A Robin wall in a linear-plus-quadratic potential

(a) A particle on x > 0, with ψ′(0) = ψ(0), has H = −d²/dx² + V with V = x²/2 − x/2 (ħ²/2m = 1). Enclose its lowest energy E₀.
(b) As in (a), with V = x² − x/2.
(c) As in (a), with V = 2x² − x/2.

Bounds are rounded outwards (lower ones down, upper ones up). Gaps and percentages come from the rounded numbers as printed.

(a) The energy is ∫(ψ′² + Vψ²) + ψ(0)². Completing the square with any W gives ∫((ψ′ + Wψ)² + Uψ²), with U = V + W′ − W², plus a boundary term. The boundary term is (W(0) + 1)ψ(0)², so W(0) = −1 gives E₀ ≥ inf U.

With W = ax − 1, inf U is largest near a = 0.707. For W = 2x/3 − 1, U = x²/2 − x/2 + 2/3 − (4x²/9 − 4x/3 + 1), and
  U + 1/3 = x²/18 + 5x/6 ≥ 0
so E₀ ≥ −1/3 > −0.334.

With W = ax/(x + 2) − 1, inf U is largest near a = 3.41. For W = 7x/(2(x + 2)) − 1, U = x²/2 − x/2 + 7/(x + 2)² − (5x − 4)²/(4(x + 2)²), and
  (x + 2)²(U − 17/25) = x⁴/2 + 3x³/2 − 693x²/100 + 132x/25 + 7/25 = (x − 7/5)²(x²/2 + 142x/49 + 1/7) + x³/490 + 43x²/700 ≥ 0
so E₀ ≥ 17/25 = 0.68.

Upper bound. In this form of the energy a trial state needs no condition at 0. Take ψ = (1 + 10x/3)φ with φ = e^(−4x/3), so that ψ′/φ = 2 − 40x/9. Averaging over the normalized φ², ⟨xⁿ⁺¹⟩/⟨xⁿ⟩ = 3(n + 1)/8, so ⟨x⟩ = 3/8, ⟨x²⟩ = 9/32, ⟨x³⟩ = 81/256 and ⟨x⁴⟩ = 243/512. Then
  norm = ⟨100x²/9 + 20x/3 + 1⟩ = 25/8 + 5/2 + 1 = 53/8
  kinetic = ⟨1600x²/81 − 160x/9 + 4⟩ = 50/9 − 20/3 + 4 = 26/9
  potential = ⟨50x⁴/9 − 20x³/9 − 17x²/6 − x/2⟩ = 675/256 − 45/64 − 51/64 − 3/16 = 243/256
Also ψ(0)²/∫φ² = 8/3, so E₀ ≤ (26/9 + 243/256 + 8/3)/(53/8) = 14987/15264 < 0.982.

Take ψ = (1 + 7x/3 + 4x²)φ with φ = e^(−5x/3), so that ψ′/φ = −20x²/3 + 37x/9 + 2/3. Averaging over the normalized φ², ⟨xⁿ⁺¹⟩/⟨xⁿ⟩ = 3(n + 1)/10, so ⟨x⟩ = 3/10, ⟨x²⟩ = 9/50, ⟨x³⟩ = 81/500, ⟨x⁴⟩ = 243/1250, ⟨x⁵⟩ = 729/2500 and ⟨x⁶⟩ = 6561/12500. Then
  norm = ⟨16x⁴ + 56x³/3 + 121x²/9 + 14x/3 + 1⟩ = 1944/625 + 378/125 + 121/50 + 7/5 + 1 = 13693/1250
  kinetic = ⟨400x⁴/9 − 1480x³/27 + 649x²/81 + 148x/27 + 4/9⟩ = 216/25 − 222/25 + 649/450 + 74/45 + 4/9 = 1481/450
  potential = ⟨8x⁶ + 4x⁵/3 − 47x⁴/18 − 79x³/18 − 11x²/6 − x/2⟩ = 13122/3125 + 243/625 − 1269/2500 − 711/1000 − 33/100 − 3/20 = 72231/25000
Also ψ(0)²/∫φ² = 10/3, so E₀ ≤ (1481/450 + 72231/25000 + 10/3)/(13693/1250) < 0.869.

So 0.680 ≤ E₀ ≤ 0.869, a gap of 20% of the zero-point energy (0.969). Numerically (uncertified) E₀ ≈ 0.8443. On the same scale the lower bounds −0.334 and 0.680 miss it by 122% and 17%, and the upper bounds 0.982 and 0.869 by 14% and 2.5%.

(b) The boundary term is (W(0) + 1)ψ(0)², so W(0) = −1 gives E₀ ≥ inf U.

With W = ax − 1, inf U is largest near a = 1.00. For W = x − 1, U = x² − x/2 + 1 − (x² − 2x + 1), and
  U = 3x/2 ≥ 0
so E₀ ≥ 0.

With W = ax/(x + 2) − 1, inf U is largest near a = 4.49. For W = 9x/(2(x + 2)) − 1, U = x² − x/2 + 9/(x + 2)² − (7x − 4)²/(4(x + 2)²), and
  (x + 2)²(U − 49/40) = x⁴ + 7x³/2 − 459x²/40 + 71x/10 + 1/10 = (x − 9/8)²(x² + 23x/4 + 32/405) + 611x²/5184 + x/2304 ≥ 0
so E₀ ≥ 49/40 = 1.225.

Upper bound. Take ψ = (1 + 7x/2)φ with φ = e^(−3x/2), so that ψ′/φ = 2 − 21x/4. Averaging over the normalized φ², ⟨xⁿ⁺¹⟩/⟨xⁿ⟩ = (n + 1)/3, so ⟨x⟩ = 1/3, ⟨x²⟩ = 2/9, ⟨x³⟩ = 2/9 and ⟨x⁴⟩ = 8/27. Then
  norm = ⟨49x²/4 + 7x + 1⟩ = 49/18 + 7/3 + 1 = 109/18
  kinetic = ⟨441x²/16 − 21x + 4⟩ = 49/8 − 7 + 4 = 25/8
  potential = ⟨49x⁴/4 + 7x³/8 − 5x²/2 − x/2⟩ = 98/27 + 7/36 − 5/9 − 1/6 = 335/108
Also ψ(0)²/∫φ² = 3, so E₀ ≤ (25/8 + 335/108 + 3)/(109/18) = 1993/1308 < 1.524.

So 1.225 ≤ E₀ ≤ 1.524, a gap of 20% of the zero-point energy (1.47). Numerically (uncertified) E₀ ≈ 1.4033. On the same scale the lower bounds 0.000 and 1.225 miss it by 95% and 12%, and the upper by 8.2%.

(c) The boundary term is (W(0) + 1)ψ(0)², so W(0) = −1 gives E₀ ≥ inf U.

With W = ax − 1, inf U is largest near a = 1.41. For W = 4x/3 − 1, U = 2x² − x/2 + 4/3 − (16x²/9 − 8x/3 + 1), and
  U − 1/3 = 2x²/9 + 13x/6 ≥ 0
so E₀ ≥ 1/3 > 0.33.

With W = ax/(x + 2) − 1, inf U is largest near a = 5.81. For W = 29x/(5(x + 2)) − 1, U = 2x² − x/2 + 58/(5(x + 2)²) − 4(12x − 5)²/(25(x + 2)²), and
  (x + 2)²(U − 19/10) = 2x⁴ + 15x³/2 − 947x²/50 + 48x/5 = x(x − 1)²(2x + 7/2) + 8x(x − 697/800)² + 2191x/80000 ≥ 0
so E₀ ≥ 19/10 = 1.9.

Upper bound. Take ψ = (1 + 4x)φ with φ = e^(−2x), so that ψ′/φ = 2 − 8x. Averaging over the normalized φ², ⟨xⁿ⁺¹⟩/⟨xⁿ⟩ = (n + 1)/4, so ⟨x⟩ = 1/4, ⟨x²⟩ = 1/8, ⟨x³⟩ = 3/32 and ⟨x⁴⟩ = 3/32. Then
  norm = ⟨16x² + 8x + 1⟩ = 2 + 2 + 1 = 5
  kinetic = ⟨64x² − 32x + 4⟩ = 8 − 8 + 4 = 4
  potential = ⟨32x⁴ + 8x³ − 2x² − x/2⟩ = 3 + 3/4 − 1/4 − 1/8 = 27/8
Also ψ(0)²/∫φ² = 4, so E₀ ≤ (4 + 27/8 + 4)/5 = 91/40 < 2.28.

So 1.90 ≤ E₀ ≤ 2.28, a gap of 18% of the zero-point energy (2.12). Numerically (uncertified) E₀ ≈ 2.093. On the same scale the lower bounds 0.33 and 1.90 miss it by 83% and 9.1%, and the upper by 8.8%.